A trapped particle with a non-parabolic dispersion

(a) A particle in five dimensions has the energy K + 4r², with ħ = 1 and K = 2√(1 + p²) − 8/√(1 + p²), where p is the size of its momentum. Enclose its lowest level with angular momentum ℓ = 1, written 4E₀.
(b) As in (a), with K = 8√(1 + p²) − 8/√(1 + p²).

Bounds are rounded outwards (lower ones down, upper ones up). Gaps and percentages come from the rounded numbers as printed.

(a) In momentum space the trap acts as the kinetic energy and K as the potential. Renaming p as r and dividing by 4 gives H = −∇² + V. Here V = (1/2)√(1 + r²) − 2/√(1 + r²). Writing ψ = rYf(r), with Y a spherical harmonic, makes f a radial function in 7 dimensions, with ∇²f = f″ + 6f′/r and weight r⁶. Put y = 1/√(1 + r²) ∈ (0, 1], so that y′ = −ry³, r² = 1/y² − 1 and V = 1/(2y) − 2y.

For real W(r), integrating ‖f′ + Wf‖² by parts gives H = A†A + U, with A = d/dr + W and U = V + div W − W², where div W = W′ + 6W/r. As A†A ≥ 0, E₀ ≥ inf U, and a number lies under U if the difference can be written with no negative term.

With W = ary, U = 1/(2y) − a² + (6a − 2)y + a²y² + ay³, and inf U is largest near a = 1.04. For W = ry,
  div W = 6y + y³ and W² = 1 − y²
  U = 1/(2y) − 1 + 4y + y² + y³
  y(U − 247/125) = 1/2 − 372y/125 + 4y² + y³ + y⁴ = (y − 3/10)²(14/23 + 8y/5 + y²) + (9801/2300)(y − 32/99)² ≥ 0
so E₀ ≥ 247/125 > 1.97.

With W = r(ay + by²), U = 1/(2y) − a² + (−2ab + 6a − 2)y + (a² − b² + 5b)y² + (2ab + a)y³ + (b² + 2b)y⁴, and inf U is largest near a = 1.28 and b = −0.773. For W = r(5y/4 − 2y²/3),
  div W = 15y/2 − 10y²/3 + 5y³/4 − 4y⁴/3 and W² = 25/16 − 5y/3 − 161y²/144 + 5y³/3 − 4y⁴/9
  U = 1/(2y) − 25/16 + 43y/6 − 319y²/144 − 5y³/12 − 8y⁴/9
  y(U − 61/30) = 1/2 − 863y/240 + 43y²/6 − 319y³/144 − 5y⁴/12 − 8y⁵/9 = (y − 3/10)²[(1 − y)(5453/1200 + 331y/180 + 8y²/9) + 5009/6000] + (1/4)(y − 1/4)² + 53/200000 + y/24000 ≥ 0
so E₀ ≥ 61/30 > 2.03.

Upper bound. The mean energy of any trial state is at least E₀. Take f = φ = y^(9/2), so that f′/φ = −9ry²/2. Averaging over the normalized φ², ⟨yⁿ⁺²⟩/⟨yⁿ⟩ = (n + 2)/(n + 9) and ⟨y⟩ = 35π/256 (a ratio of beta functions), so ⟨1/y⟩ = 35π/32, ⟨y⟩ = 35π/256, ⟨y²⟩ = 2/9 and ⟨y⁴⟩ = 8/99. Then
  kinetic = ⟨81y²/4 − 81y⁴/4⟩ = 9/2 − 18/11 = 63/22
  potential = ⟨1/(2y) − 2y⟩ = 35π/64 − 35π/128 = 35π/128
and E₀ ≤ 63/22 + 35π/128 < 3.73.

So 2.03 ≤ E₀ ≤ 3.73, a gap of 47% of the height above the bottom of the well (3.65). Numerically (uncertified) E₀ ≈ 2.151. On the same scale the lower bounds 1.97 and 2.03 miss it by 5.0% and 3.3%, and the upper by 43%.

(b) Here V = 2√(1 + r²) − 2/√(1 + r²). Put y = 1/√(1 + r²) ∈ (0, 1], so that y′ = −ry³, r² = 1/y² − 1 and V = 2/y − 2y.

With W = ary, U = 2/y − a² + (6a − 2)y + a²y² + ay³, and inf U is largest near a = 1.62. For W = 3ry/2,
  div W = 9y + 3y³/2 and W² = 9/4 − 9y²/4
  U = 2/y − 9/4 + 7y + 9y²/4 + 3y³/2
  y(U − 71/12) = 2 − 49y/6 + 7y² + 9y³/4 + 3y⁴/2 = y(y − 1/2)²(15/4 + 3y/2) + (83/8)(y − 437/996)² + 263/95616 ≥ 0
so E₀ ≥ 71/12 > 5.91.

With W = r(ay + by²), U = 2/y − a² + (−2ab + 6a − 2)y + (a² − b² + 5b)y² + (2ab + a)y³ + (b² + 2b)y⁴, and inf U is largest near a = 2.19 and b = −1.31. For W = r(9y/4 − 11y²/8),
  div W = 27y/2 − 55y²/8 + 9y³/4 − 11y⁴/4 and W² = 81/16 − 99y/16 − 203y²/64 + 99y³/16 − 121y⁴/64
  U = 2/y − 81/16 + 283y/16 − 237y²/64 − 63y³/16 − 55y⁴/64
  y(U − 49/8) = 2 − 179y/16 + 283y²/16 − 237y³/64 − 63y⁴/16 − 55y⁵/64 = (1 − y)[(y − 2/5)²(49/4 + 351y/64 + 55y²/64) + (1/2)(y − 53/200)² + 391/80000] ≥ 0
so E₀ ≥ 49/8 > 6.12.

Upper bound. Take f = φ = y⁵, so that f′/φ = −5ry². Averaging over the normalized φ², ⟨yⁿ⁺²⟩/⟨yⁿ⟩ = (n + 3)/(n + 10) and ⟨y⟩ = 512/(315π) (a ratio of beta functions), so ⟨1/y⟩ = 256/(35π), ⟨y⟩ = 512/(315π), ⟨y²⟩ = 3/10 and ⟨y⁴⟩ = 1/8. Then
  kinetic = ⟨25y² − 25y⁴⟩ = 15/2 − 25/8 = 35/8
  potential = ⟨2/y − 2y⟩ = 512/(35π) − 1024/(315π) = 512/(45π)
and E₀ ≤ 35/8 + 512/(45π) < 8.00.

So 6.12 ≤ E₀ ≤ 8.00, a gap of 30% of the height above the bottom of the well. Numerically (uncertified) E₀ ≈ 6.341. On the same scale the lower bounds 5.91 and 6.12 miss it by 6.8% and 3.5%, and the upper by 26%.